Eight spin-polarized electrons on Haldane's sphere at 2l = 12 with gate-screened repulsion in graphene's n = 1 level

N = 8 spin-polarized electrons share the 13 orbitals of one Landau level on a sphere, a finite shell with l = 6. That is the value 2l = (3/2) N of the conjugate Laughlin ν = 2/3 state. With n_m the number of pairs of angular momentum 2l − m (m odd), and Haldane's pseudopotentials V_m as coefficients,
H = 0.4839 n₁ + 0.2674 n₃ + 0.1967 n₅ + 0.1653 n₇ + 0.149 n₉ + 0.1413 n₁₁.
These are the rounded values for 1/r − 1/√(r² + 100) (in units of e²/εℓ) in graphene's n = 1 level (equal parts of n = 0 and n = 1), with r the chord in magnetic lengths ℓ and radius √(11/2). There is no neutralizing background. Bound the ground-state energy E.

Bounds are rounded outwards (lower ones down, upper ones up), and the certificate's constant down. Gaps come from the printed numbers, and the shares of the excess are rounded to sum to 100%.

The 6 numbers n_m ≥ 0 sum to 28. Spread evenly over the pair states they give 8.0575, the mean energy of all 1,287 states. The occupations 0111100011110 of the L_z orbitals give E ≤ 7.6643. An unrestricted determinant (70 ms) gives E ≤ 7.5976. The best vector in 73 occupation states (20 ms) gives E ≤ 7.3935. Gaps to the best upper bound are given as shares of the 0.6640 gained below that mean.

Minimizing ⟨H⟩ over mean n_m, under conditions that every state obeys, bounds E from below. The rank-k density multipole has the square G_k = 8 + 2 Σ R_k(m) n_m ≥ 0, where the 6j symbol in R_k(m) = 13(−1)^m{6 6 12−m; 6 6 k} makes it a polynomial in x = (12 − m)(13 − m)/84 − 1: R₁ = x, R₂ = (84 x² + x − 28)/55. The five holes form h_m = n_m − (3/13) w_m ≥ 0 pairs in a channel of w_m states, so n₁ ≥ 69/13, n₃ ≥ 57/13, n₅ ≥ 45/13 and so on.
With G₁ alone, the minimum 6.4391 has n₃ = 224/17 and n₅ = 252/17, where R₁ ≈ 0.071, −0.333 and G₁ = 0. Dually, with rounded multipliers, every V_m ≥ 0.2549 + 0.1747 R₁, and Σ R_k n_m ≥ −4, so E ≥ 28·0.2549 − 4·0.1747 ≥ 6.4384.
With G₁ and G₂ alone, the minimum 7.0054 has n₁ = 20/13, n₃ = 20 and n₁₁ = 84/13, where R₂ ≈ 0, −0.500, 0.929 and G₁ = G₂ = 0. Dually, again with rounded multipliers, every V_m ≥ 0.3119 + 0.3007 R₁ + 0.1323 R₂, so E ≥ 28·0.3119 − 4·0.4330 ≥ 7.0012.
With G₁, …, G₃ alone, the minimum 7.2023 has n₁ ≈ 3.39, n₃ = 140/9, n₇ ≈ 3.36 and n₉ = 154/27, where R₃ ≈ −0.393, −0.143, 0.325, −0.269 and G₁ = G₂ = G₃ = 0.
With G₁, …, G₆ alone, the minimum 7.2050 has n₁ ≈ 3.43, n₃ ≈ 15.40, n₇ ≈ 4.21, n₉ ≈ 4.13 and n₁₁ ≈ 0.827, where R₆ ≈ −0.204, −0.166, 0.172, −0.455, 0.500 and G₁ = G₂ = G₃ = G₆ = 0.
Each row gives the bound, and the multipole that its minimum violates most, both from unrounded n_m.
conditions | E ≥ | gap | worst multipole | time
G_k, k ≤ 1 | 6.4391 | 144% | G₂ = −15 | <1 ms
G_k, k ≤ 2 | 7.0054 | 58% | G₇ = −12 | <1 ms
G_k, k ≤ 3 | 7.2023 | 29% | G₈ = −2.6 | <1 ms
G_k, k ≤ 4 | 7.2023 | 29% | G₈ = −2.6 | <1 ms
G_k, k ≤ 5 | 7.2023 | 29% | G₈ = −2.6 | <1 ms
G_k, k ≤ 6 | 7.2050 | 28% | G₇ = −4.9 | <1 ms
G_k, k ≤ 8 | 7.2354 | 24% | all ≥ 0 | <1 ms
all G_k, holes | 7.3627 | 4.6% | all ≥ 0 | 2 ms
Onsager's choice, subtracting the potential's own multipole expansion, gives 7.1847 (gap 31%).

A rounded certificate for the full linear program subtracts
0.0979 G₁ + 0.0277 G₂ + 0.091 h₁ + 0.004 h₇ + 0.0027 h₉
from H, leaving the constant −0.507285 and pair energies ≥ 0.280995. So E ≥ 28·0.280995 − 0.507285 ≥ 7.3605. The best trial state's excess of 0.0330 over that sits, by unrounded values, in G₂ (69%), h₇ (14%), h₉ (8%) and n₃ (4%), with the other 5% in smaller terms. The unrounded certificate, which isn't printed, proves the stronger 7.3627.

For cubic O, O†O + OO† has no three-body part, so it constrains the n_m too. Its positivity for O = a†a†a† (T1: 13 blocks up to 2×2, 30 ms) gives 7.3639 (gap 4.5%). Adding O = a†a†a (T2: 17 blocks up to 6×6, 60 ms) gives 7.3858 (gap 1.2%). In all, 7.3858 ≤ E ≤ 7.3935, with the lower bound from the run with T2, whose own certificate isn't printed.

The mean n_m at each optimum, and the structure factor from all the unrounded n_m (uncertified):
m | x | spread evenly | linear program | + T1, T2 | best trial
1 | 0.57 | 8.26 | 5.31 | 5.31 | 5.31
3 | 0.07 | 6.82 | 8.41 | 9.26 | 9.46
5 | −0.33 | 5.38 | 8.20 | 6.08 | 5.68
7 | −0.64 | 3.95 | 2.54 | 3.66 | 3.70
9 | −0.86 | 2.51 | 1.62 | 2.45 | 2.63
11 | −0.98 | 1.08 | 1.93 | 1.24 | 1.21
G_k/8 for k = 1, …, 12, linear program: 0, 0, 0.70, 1.29, 0.24, 0.70, 0.54, 0.27, 0.05, 0.16, 0.69, 0.35.
+ T1, T2: 0.00, 0.07, 0.63, 1.07, 0.74, 0.49, 0.31, 0.23, 0.26, 0.35, 0.45, 0.39.
Best trial: 0.00, 0.10, 0.59, 1.06, 0.81, 0.46, 0.27, 0.22, 0.28, 0.39, 0.44, 0.38.

Adding ⟨H⟩ ≤ 7.3936 (just above the upper bound) and extremizing each quantity proves that every ground state has 5.30 ≤ ⟨n₁⟩ ≤ 5.39, 9.01 ≤ ⟨n₃⟩ ≤ 9.55, 7.57 ≤ ⟨G₄⟩ ≤ 10.04 and G₁ ≤ 0.0807. As L(L + 1) = 42 G₁, its angular momentum is L ≤ 1, out of a possible 20.